16 + 7 unequal charges on the sphere S³ with the Yukawa repulsion exp(−2r)/r

23 classical particles lie on the unit sphere in ℝ⁴: 16 of kind A with charge q = 1 and 7 of kind B with charge q = 2. A pair at chord distance r has the energy qq′ times exp(−2r)/r. Enclose the lowest total energy E₀.

Bounds are rounded outwards (lower ones down, upper ones up). Unless stated otherwise, gaps come from the printed bounds.

Write exp(−2r)/r as f(t), with t = x·y = 1 − r²/2. The zonal polynomials of S³ are P₁ = t, P₂ = (4t² − 1)/3, P₃ = 2t³ − t, P₄ = (16t⁴ − 12t² + 1)/5, … By the addition theorem, Σ_ij z_i z_j P_k(t_ij) ≥ 0 for any weights z.

First take z = q. Then any h = Σ c_k P_k ≤ f with c₁, c₂, … ≥ 0 gives E₀ ≥ [900c₀ − 44h(1)]/2, as Σq = 30 and Σq² = 44. That is the Delsarte–Yudin problem for M = 225/11 ≈ 20.455 equal particles. If their low multipoles vanished, a particle's partners would have Σ t^j = M⟨t^j⟩ − 1, with the uniform average ⟨t^j⟩, that is −1, 4.1136, −1, 1.5568, −1, 0.598, … The best h of degree m touches f at the nodes t of their Gauss or Radau rule, with weights w, and proves 22 Σ w f. The table uses the unrounded t and w.
m | t (w) | f(t) | lower bound
1 | −0.051 (19.45) | 0.03794 | 16.2
2 | −1 (3.66), 0.169 (15.79) | 0.009158, 0.05884 | 21.17
3 | −0.556 (8.76), 0.362 (10.69) | 0.01664, 0.09249 | 24.96
4 | −1 (1.04), −0.402 (9.29), 0.414 (9.12) | 0.009158, 0.02097, 0.1061 | 25.784
5 | −0.959 (1.27), −0.387 (9.15), 0.417 (9.03) | 0.009637, 0.02146, 0.1069 | 25.814

A single h touches f at the same t for all pairs, whatever their charges. Instead give pairs of the kinds a and b their own h_ab = c_ab + Σ G_k[a, b] P_k ≤ f. If the matrices G_k are positive semidefinite, each multipole term T_k = ½ Σ_ij q_i q_j G_k[a_i, a_j] P_k(t_ij) is nonnegative, and E is a constant plus Σ_pairs qq′(f − h_ab) + Σ T_k. A certificate of degree 4, checked in interval arithmetic, is
h_AA = 0.084405 + 0.17283 P₁ + 0.16507 P₂ + 0.109 P₃ + 0.04151 P₄
h_AB = 0.080664 + 0.15521 P₁ + 0.13805 P₂ + 0.07929 P₃ + 0.02494 P₄
h_BB = 0.076227 + 0.1394 P₁ + 0.11546 P₂ + 0.05812 P₃ + 0.01499 P₄
The G_k pass an exact positivity test, with determinants 2.4×10⁻⁶, 1.2×10⁻⁶, 4.8×10⁻⁵, 2.3×10⁻⁷. The constant is qq′c_ab for each pair, less ½q² Σ_k G_k[a, a] for each particle:
E₀ ≥ 120 × 0.084405 + 224 × 0.080664 + 84 × 0.076227 − 8 × 0.48841 − 14 × 0.32797 = 26.101544.

Semidefinite programs give the best certificates. The middle columns are the dual optimum's nearest shell with at least 0.05 partners, as t (partners), and are uncertified.
degree | A around A | A around B | B around B | lower bound | seconds
1 | −0.02 (15) | −0.054 (16) | −0.088 (6) | 16.2 | 0.08
2 | 0.217 (12.59) | 0.164 (12.33) | 0.109 (5.31) | 21.24 | 0.1
4 | 0.516 (6.17) | 0.402 (7.82) | 0.284 (3.24) | 26.103 | 0.2
5 | 0.541 (5.28) | 0.415 (7.83) | 0.283 (3.07) | 26.303 | 0.2
6 | 0.533 (5.46) | 0.418 (7.63) | 0.299 (3) | 26.311 | 0.3
10 | 0.533 (5.73) | 0.418 (7.13) | 0.306 (3.29) | 26.320 | 0.4
18 | 0.533 (5.73) | 0.418 (7.13) | 0.306 (3.29) | 26.320 | 0.5

The best of 800 numerical descents has its nearest pairs in these ranges (up to four in a row).
pairs | t (partners) | energy of all such pairs
A around A | 0.64 to 0.55 (3.63), 0.48 to 0.43 (1.25), 0.16 to 0.13 (2), −0.08 to −0.25 (3.25) | 8.5320
A around B | 0.52 to 0.35 (7.29), 0.14 (0.29), −0.11 (0.29), −0.27 to −0.5 (7.14) | 13.7434
B around B | 0.34 to 0.29 (2.86), −0.31 to −0.35 (1.71), −0.42 (0.57), −0.61 (0.29) | 4.2101
So 26.320 ≤ E₀ ≤ 26.486. Relative to the upper bound, the gap is 2.5% with a single h of degree 5, and with matrices 39% at degree 1, 20% at 2, 1.4% at 4, 0.69% at 5, 0.66% at 6, 0.63% at 10 and 0.63% at 18.

From unrounded values, the last gap comes from f − h on AA pairs (35%), T₆ (18%), f − h on AB pairs (16%), T₅ (9%) and other terms, each no larger (22% in all). In the degree-18 certificate, the top eigenvectors of G₁, G₂, …, times the charges, weight a B 1.75, 1.59, 1.36, 1.01, 0.45, −0.99 times as much as an A, against the charge ratio 2.